He⁺ in a hard sphere with an electric field

In atomic units and without spin, H = ½p² − 2/r + z in the continuum ball r < 3, with ψ = 0 at its wall. Enclose E, the lowest level with L_z = 1. Levels are counted within that sector.

Bounds are rounded outwards (lower ones and floors down, upper ones up). Gaps come from the printed numbers.

Split off U = z, which is at least −3 in the ball. The rest separates, and local energies bound its first levels:
level | orbital | at least | with U = −3
1 | 2p | −0.223 | −3.223
2 | 3d | 0.721 | −2.279
3 | 4f | 1.686 | −1.314
4 | 3p | 1.686 | −1.314
5 | 5g | 2.750 | −0.250
6 | 4d | 3.208 | 0.208
7 | 6h | 3.931 | 0.931
8 | 5f | 4.773 | 1.773

Try f = r(3 − r)Y(1, 1), where Y(ℓ, m) are normalized spherical harmonics with Condon–Shortley signs.
  zY(1, 1) = r[(√5/5)Y(2, 1)], and ⟨r⟩ = 15/8.
With ⟨½p²⟩ = 7/6 and ⟨1/r⟩ = 7/12, E ≤ 7/6 − 7/6 ≤ 0.000, and the variance is 1.441. Temple's bound E ≥ ⟨H⟩ − variance/(ρ − ⟨H⟩) needs a floor ρ under level 2 but above ⟨H⟩, and −2.279 is too low.

To raise it, replace U by sU − 3(1 − s), so that every level rises with s. A floor ρ for one level then stays valid at larger s. There, each negative root of (H − ρ)v = μ(H − ρ)²v in a basis gives a floor ρ + 1/μ for one of the levels below (Lehmann). With 105 polynomials, and each s chosen beforehand from their Ritz values:
s | floor used | new floors, from level 1 | seconds, given the matrices
0.25 | 1.773 for level 8 | −2.508, −1.559, −0.588, −0.558, 0.496, 0.947, 1.681 | 0.005
0.45 | 1.681 for level 7 | −1.985, −1.021, −0.040, 0.052, 1.085, 1.527 | 0.004
0.55 | 1.527 for level 6 | −1.740, −0.761, 0.224, 0.355, 1.376 | 0.004
0.85 | 1.376 for level 5 | −1.063, −0.014, 0.982, 1.245 | 0.004
0.9 | 1.245 for level 4 | −0.958, 0.107, 1.103 | 0.004
1 | 1.103 for level 3 | −0.755, 0.345 | 0.004
With ρ = 0.345 as the floor for level 2, the single function f gives about 0.0000 − 1.441/0.345, so E ≥ −4.2. Three orthogonal functions, each normalized, do better:
function | row of H | row of H² | coefficient
r(3 − r)Y(1, 1) | 0, 0.6885, 0.8660 | 1.4414, 3.0262, 1.1547 | 5
r(3 − r)(r − 15/8)Y(1, 1) | 0.6885, 2.1333, 0.4025 | 3.0262, 13.2155, 2.6833 | −1
r²(3 − r)Y(2, 1) | 0.8660, 0.4025, 1.0000 | 1.1547, 2.6833, 4.8970 | −1
That mixture has ⟨H⟩ ≈ −11.6067/27 ≈ −0.4299, ⟨H²⟩ ≈ 17.7051/27 ≈ 0.6557 and variance 0.471, so −1.04 ≤ E ≤ −0.42.

Lehmann's lower bound is Temple's for the best mixture. Here it and Ritz's upper bound use polynomials in r, x, y and z that vanish at the wall, and Δ ≈ 1.10 is the distance to level 2.
degree | functions | Lehmann from 0.345 | Ritz | gap/Δ | seconds, given the matrices
2 | 1 | −4.2 | 0.1 | 3.9 | 0.003
3 | 3 | −1.04 | −0.56 | 0.44 | 0.003
4 | 6 | −0.786 | −0.715 | 0.065 | 0.003
5 | 10 | −0.7564 | −0.7492 | 0.0065 | 0.003
6 | 15 | −0.75460 | −0.75402 | 5.3e-4 | 0.004
8 | 28 | −0.754494 | −0.754479 | 1.4e-5 | 0.004
10 | 45 | −0.754481469 | −0.754481401 | 6.2e-8 | 0.005
The first floor, −2.279, is below E itself.

The best function has ⟨z⟩ ≈ −1.01 (f has 0), and its largest weights are 0.6087 on Y(1, 1), 0.3227 on Y(2, 1), 0.0621 on Y(3, 1), 0.0061 on Y(4, 1) and 3.5e-4 on Y(5, 1) (uncertified).

Scaling the applied field:
factor | steps in s | level 2's floor before | after | lower | upper
0.1 | 1 | 0.421 | 0.716 | −0.22780 | −0.22779
0.3 | 1 | −0.179 | 0.679 | −0.27229 | −0.27228
0.7 | 2 | −1.379 | 0.430 | −0.49012 | −0.49011
1 | 6 | −2.279 | 0.345 | −0.75449 | −0.75448
1.3 | 6 | −3.179 | 0.139 | −1.08832 | −1.08831